Three biased qubits on a chain with XX coupling, and one mode with bond coupling

With Pauli matrices X, Y, Z and an untruncated oscillator a, in units of a's quantum,
H = 0.1(X₁ + X₂ + X₃) + 0.25(Z₁ + Z₂ + Z₃) − 0.5(X₁X₂ + X₂X₃) + a†a + (X₁X₂ − X₂X₃)(a + a†).
Bound the ground energy E from below, by sums of squares and by constraints on the ground state's moments.

Bounds are rounded outwards (lower ones down, upper ones up). Gaps and percentages come from the printed numbers, unless stated otherwise.

H is real and commutes with the relabelling (3 → 1, 1 → 3, a → −a). A Ritz state with up to 20 quanta gives E ≤ −4.121428, which is S ≈ 2.69 below the uncoupled level at −1.434. Dropping the square A†A with A = X₁X₂ − X₂X₃ + a leaves −2 + 0.1(X₁ + X₂ + X₃) + 0.25(Z₁ + Z₂ + Z₃) − 0.5(X₁X₂ + X₂X₃) + 2X₁X₃, so E ≥ −4.3352, a gap of 0.079 S.

Any other squares A†A may be dropped too, if what remains acts on the qubits alone. Letting A combine a, a† and qubit operators of the same symmetry gives −4.1449, closing 89% of that gap. Further terms in A, the best pair first, with the runners-up in brackets:
Z₂a and Z₂a†: −4.1328, 95% closed (in their place, the pair with X₁Z₂X₃a would reach about −4.1329 and that with X₁X₃a −4.1369).
X₁X₂X₃a and X₁X₂X₃a†: −4.1273, 97% closed (in their place, the pair with iX₁Y₂X₃a would reach about −4.1273 and that with X₁X₃a −4.1282).
X₂a and X₂a†: −4.1235, 99% closed (in their place, the pair with X₁X₃a would reach about −4.1235 and that with X₁Z₂X₃a −4.1235).

Pruned and rounded, such a certificate is H = R + Σ Qᵢⱼvᵢ†vⱼ, with Q positive semidefinite and given by its lower triangle:
v = (X₁ − X₃, X₁X₂ − X₂X₃, i(X₁Y₂ − Y₂X₃), Y₁Y₂ − Y₂Y₃, a, Z₂a, Z₂a†, X₁X₂X₃a),
Q = [0.012; 0.011, 0.015; −0.002, −0.032, 1; −0.009, −0.011, 0.027, 0.01; 0, 0.002, 0, 0, 0.002; 0.013, −0.015, 0.977, 0.013, 0, 0.979; −0.013, −0.015, 0.02, 0.013, 0, 0, 0.018; −0.001, 0, 0, 0, 0, 0, 0, 0.001].
Expanding reproduces H's terms with oscillators, here up to adjoints and relabelling:
X₁X₂a: 0.001 + 0.002 + 0.977 + 0.02 = 1
a†a: 0.002 + 0.979 + 0.018 + 0.001 = 1
iX₁Y₂a: 0.015 − 0.015 = 0
X₁Z₂a: 0.013 − 0.013 = 0
iY₁X₂a: 0.013 − 0.013 = 0
What remains is R = −2.092 + 0.1(X₁ + X₃) + 0.196(Z₁ + Z₃) + 0.056X₂ + 0.122Z₂ − 0.5(X₁X₂ + X₂X₃) − 0.022(Z₁Z₂ + Z₂Z₃) + 2.054X₁X₃ + 0.02Y₁Y₃ + 0.044X₁X₂X₃ − 0.018(X₁Y₂Y₃ + Y₁Y₂X₃) + 0.128X₁Z₂X₃, whose lowest eigenvalue gives E ≥ −4.182. This short version closes 72% of the first gap.

Allowing every A that is linear in the oscillator is the same as minimizing ⟨H⟩ over moments of degree 2 with all ⟨A†A⟩ ≥ 0, and gives −4.1234. An eigenstate also has ⟨[H, O]⟩ = 0, which that optimum violates. Of the most violated cases, these four gain most, with shares from unrounded bounds:
[H, X₁X₂Z₃a] = −Z₃ + iX₁Y₃ + iX₁Y₃a − 0.2iX₁X₂Y₃a − X₁X₂Z₃a + 0.5i(X₁Y₂Z₃a + Y₁X₂Z₃a) + 2i(X₁Y₃a² + X₁Y₃a†a) has the mean −0.13. Imposed alone, it closes 60% of what is left.
[H, X₁Z₃a] = −X₂Z₃ + iX₁X₂Y₃ − 0.2iX₁Y₃a − X₁Z₃a + 0.5iY₁Z₃a + iX₁X₂Y₃a + 2i(X₁X₂Y₃a² + X₁X₂Y₃a†a) has the mean 0.13. Imposed alone, it closes 59% of what is left.
[H, Y₁Y₂Z₃a] = Y₁Z₂Y₃ + Z₁Z₂Z₃ − 0.5i(X₁Y₂Z₃a + Y₁X₂Z₃a) − 0.2i(Y₁Y₂Y₃a − Y₁Z₂Z₃a − Z₁Y₂Z₃a) − Y₁Y₂Z₃a has the mean 0.057. Imposed alone, it closes 57% of what is left.
[H, iZ₁Y₂Z₃a†a] = i(Y₁Z₂Z₃a − Y₁Z₂Z₃a† − Z₁Z₂Y₃a + Z₁Z₂Y₃a†) + 0.2(Y₁Y₂Z₃a†a + Z₁Y₂Y₃a†a − Z₁Z₂Z₃a†a) + 0.5Z₁X₂Z₃a†a has the mean 0.23. Imposed alone, it closes 50% of what is left.
A ground state has ⟨O†[H, O]⟩ ≥ 0 as well, since O cannot lower its energy. One case limits the fourth moment:
O = a²: ⟨2(X₁X₂a†²a − X₂X₃a†²a) + 2a†²a²⟩ ≤ 0.

In the table O runs over the products whose commutator fits the degree, and ⟨Oᵢ†[H, Oⱼ]⟩ is a positive matrix. A row keeps the bound from a subset of its constraints if that came out higher.
constraints | moments | lower bound | gap/S | time
degree 2: squares | 111 | −4.1234 | 7.3e-4 | 30 ms
and [H, O] | 111 | −4.12155 | 4.5e-5 | 40 ms
and O†[H, O] | 111 | −4.121457 | 1.1e-5 | 0.4 s
degree 4: squares alone | 263 | −4.1234 | 7.3e-4 | 0.2 s
and O†[H, O] for O = a² | 263 | −4.12189 | 1.7e-4 | 0.1 s
and [H, O] | 263 | −4.121461 | 1.2e-5 | 0.2 s
and O†[H, O] | 263 | −4.121457* | 1.1e-5 | 10 s
*Proved, but the solver was too inaccurate to tell whether these constraints give more.
Squares of degree 4 alone gain nothing, as their quartic terms cannot cancel. The solver's residuals are bounded with the ground state's ‖aᵏψ‖ ≤ 2ᵏ, which follows from taking those powers for O. Maximizing ⟨H⟩ under the last row's constraints gives E ≤ −4.1180 with no trial state.

With ⟨H⟩ held below the Ritz bound, the sixth row encloses these moments of the equal mixture of ground states:
moment | first row's optimum (uncertified) | proved
⟨X₁⟩ | −0.001 | [−0.0011, −0.0009]
⟨Z₁⟩ | −0.073 | [−0.0699, −0.0692]
⟨X₂⟩ | −0.986 | [−0.9993, −0.9989]
⟨Z₂⟩ | −0.042 | [−0.0337, −0.0334]
⟨X₁X₂⟩ | 0.001 | [0.0009, 0.0011]
⟨X₁X₂a⟩ | −1.986 | [−1.9878, −1.9869]
⟨a²⟩ | 3.972 | [3.973, 3.976]
⟨a†a⟩ | 3.967 | [3.971, 3.974]